The ground-state spin of Mn₆Cu₃ as a tube of 3 stacked triangles

Sites 1, 2, 3, 7, 8, 9 are Mn²⁺ (s = 5/2); sites 4, 5, 6 are Cu²⁺ (s = 1/2). H = Σ J Sᵢ·Sⱼ over 15 bonds (model values, cm⁻¹):
J = 20 on 1–4, 2–5, 3–6, 4–7, 5–8, 6–9
J = 10 on 4–5, 4–6, 5–6
J = 3 on 1–2, 1–3, 2–3, 7–8, 7–9, 8–9
Without diagonalizing, which total spin from 1/2 to 33/2 has the least energy E(S)? M is the total Sᶻ.

Bounds are rounded outwards (lower ones down, upper ones up). Differences and the percentage come from the printed bounds.

Lieb–Mattis fails on the loop 1–2–3–1, with its 3 antiferromagnetic bonds. A best collinear state turns 2, 4, 6, 8 down and frustrates 1–3, 4–6, 7–9, for an energy −270 + 2×40 = −190 and |M| = 9/2.

S(A) sums the spins on the sites A, and a ⊗ b → c gives the sizes of two spins and of their sum. In a coupled state Sᵢ acts as gᵢS(A) (projection theorem), with g = 1 at first. Joining A to B adds the energy K times the product S(A)·S(B), where K = Σ J gᵢgⱼ over the bonds between them:
  Align S(1,7) to 5: g = 1/2.
  Align S(2,8) to 5: g = 1/2.
  Align S(3,9) to 5: g = 1/2.
  S(3,9) with S₆, 5 ⊗ 1/2 → 9/2: product (24.75 − 30 − 0.75)/2 = −3, K = 2×20×(1/2) = 20, energy −60; g scales by (30 − 3)/24.75 = 12/11 and −1/11.
  S(1,7) with S₄, 5 ⊗ 1/2 → 9/2: product (24.75 − 30 − 0.75)/2 = −3, K = 2×20×(1/2) = 20, energy −60; g scales by (30 − 3)/24.75 = 12/11 and −1/11.
  S(2,8) with S₅, 5 ⊗ 1/2 → 9/2: product (24.75 − 30 − 0.75)/2 = −3, K = 2×20×(1/2) = 20, energy −60; g scales by (30 − 3)/24.75 = 12/11 and −1/11.
  S(1,4,7) with S(2,5,8), 9/2 ⊗ 9/2 → 4: product (20 − 24.75 − 24.75)/2 = −14.75, K = 2×3×(6/11)×(6/11) + 10×(−1/11)×(−1/11) = 226/121, energy −6667/242; g scales by 1/2 and 1/2.
  S(1,2,4,5,7,8) with S(3,6,9), 4 ⊗ 9/2 → 1/2: product (0.75 − 20 − 24.75)/2 = −22, K = 4×3×(3/11)×(6/11) + 2×10×(−1/11)×(−1/22) = 226/121, energy −452/11.
So min E ≤ −3×60 − 6667/242 − 452/11 < −248.64, with S = 1/2. A matrix-product state certifies E(1/2) ≤ −251.68. Any sector with a lower bound above that is out.

Split H − 7.5M into solvable pieces, whose minima add up to a lower bound. M′ is a piece's own M:
  17.5 S₄·S(1,7) is least at 1/2 ⊗ 5 → 9/2: 17.5×(−3) = −52.5; likewise S₅·S(2,8) and S₆·S(3,9)
  2.5 S₄·S(1,5,6,7) is least at 1/2 ⊗ 6 → 11/2: 2.5×(−3.5) = −8.75; likewise S₅·S(2,4,6,8) and S₆·S(3,4,5,9)
  1.5 S(1,2,3)² − 7.5M′ is least at spin 3/2: 1.5×3.75 − 7.5×(3/2) = −5.625; likewise S(7,8,9)²
  2.5 S(4,5,6)² − 7.5M′ is least at spin 1/2: 2.5×0.75 − 7.5×(1/2) = −1.875
Bonds in several pieces get their full J: 17.5 + 2.5 = 20 on 1–4; 5 + 2×2.5 = 10 on 4–5 (and bonds equivalent by symmetry). The pieces' fields total 7.5 on every site. Subtract the squares' s(s+1) terms, 84.375. The sum is −3×52.5 − 3×8.75 − 2×5.625 − 1.875 − 84.375 = −281.25, so at M = S, E(S) ≥ −281.25 + 7.5S. That reaches −251.68 at S ≈ 3.94, and excludes S ≥ 9/2.

A moment bound minimizes ⟨H⟩ requiring only ⟨O†O⟩ ≥ 0 for spin polynomials O of a given degree (at degree 3, scalars and vectors on connected sites), and that S² acts as S(S+1) in the moments used. Optimality adds two facts about a sector's lowest state: ⟨[H, Sᵢ·Sⱼ×Sₖ]⟩ = 0, and ⟨[O, [H, O]]⟩ ≥ 0 for O = Σ c Sᵢ·Sⱼ. Certified bounds on E(S) (costs are for S = 1/2), with a dash where one wasn't run:
S | multiplets | degree 1 (6 moments, <0.1 s) ≥ | degree 2 (67, <0.1 s) ≥ | + optimality (67, 0.2 s) ≥ | + degree 3 (275, 0.5 s) ≥ | trial ≤
1/2 | 1642 | −396.63 | −253.13 | −252.98 | −252.07 | −251.68
3/2 | 3056 | −393.50 | −250.38 | −250.23 | −249.46 | −248.93
5/2 | 4074 | −388.28 | −245.77 | – | – | –
7/2 | 4608 | −380.95 | −239.32 | – | – | –
The spins not listed are already excluded.

Degree 1 removes none; degree 2 removes S = 3/2, 5/2 and 7/2. E(1/2) is enclosed to 0.39 cm⁻¹ (0.15% of 251.68). So the ground state has S = 1/2, and not the collinear 9/2. The lowest level of another spin lies between −249.46 + 251.68 = 2.22 and −248.93 + 252.07 = 3.14 cm⁻¹ higher.

Uncertified, symmetrized ⟨Sᵢ·Sⱼ⟩ at S = 1/2 in the last relaxation (trial state in brackets), for one bond of each symmetry class: −3.92 (−3.90) on 1–2, −1.48 (−1.48) on 1–4, −0.12 (−0.12) on 4–5.